A Delsarte–Yudin test of the cross-polytope in 6 dimensions as a ground state of −ln r on S⁵

N = 12 classical particles lie on the unit sphere in ℝ⁶, and r is the chord between two. The energy E sums −ln r over all 66 pairs, and E₀ is its minimum. The candidate is the vectors in ℝ⁶ with 1 entry ±1 and any others 0, normalized.

Bounds are rounded outwards (lower ones down, upper ones up).

A vector that shares j nonzero positions with a given one, i of them with the opposite sign, can be chosen in C(1, j) C(j, i) C(5, 1 − j) 2^(1 − j) ways, and the inner product is j − 2i.

With t = x·y = 1 − r²/2, a pair has f(t) = −½ ln(2 − 2t). The zonal polynomials of S⁵ are P₁ = t, P₂ = (6t² − 1)/5, P₃ = (8t³ − 3t)/5, P₄ = (80t⁴ − 48t² + 3)/35, … Decimals are calculated from unrounded values, and then rounded.
t | partners n | f | P₂ | P₃ | P₄
−1 | 1 | −0.69314718 | 1 | −1 | 1
0 | 10 | −0.34657359 | −1/5 | 0 | 3/35
So E/N = ½ Σ n f = −2.0794415. The candidate's structure factors S_k = 1 + Σ n P_k are S₁ = 0, S₂ = 0, S₃ = 0, S₄ = 20/7, so it's a 3-design. Any configuration's S_k are sums of squares, and for h = Σ c_k P_k,
2E/N = 12c₀ − h(1) + Σ n (f − h) + Σ_(k≥1) c_k S_k.
A bound needs h ≤ f and c₁, c₂, … ≥ 0.

Equality needs h to touch f at each of the candidate's values of t, tangentially except at −1. That takes degree 2, which the design's strength covers. The divided differences of f at −1, 0, 0 are
order 0: −0.69314718, −0.34657359, −0.34657359
order 1: 0.34657359, 0.5
order 2: 0.15342641
Newton's products expand as
t + 1 = 1 + P₁
(t + 1)t = 1/6 + P₁ + (5/6) P₂
So h = −0.32100252 + 0.5 P₁ + 0.12785534 P₂. The slack f − h = (t + 1)t² f⁽³⁾(ξ)/6 is nonnegative, like every derivative of f.

Hence E₀/N ≥ (12c₀ − h(1))/2 ≈ (12 × (−0.32100252) − 0.30685282)/2. Both slack sums vanish exactly on the candidate, so it is a ground state, and −2.079442 ≤ E₀/N ≤ −2.079441. Newton's products have no negative coefficient on P₁, P₂, …, so the proof works for every f with nonnegative derivatives: the candidate is universally optimal in Cohn and Kumar's sense.

Lower degrees give −2.146 (degree 1, contacts at −0.091).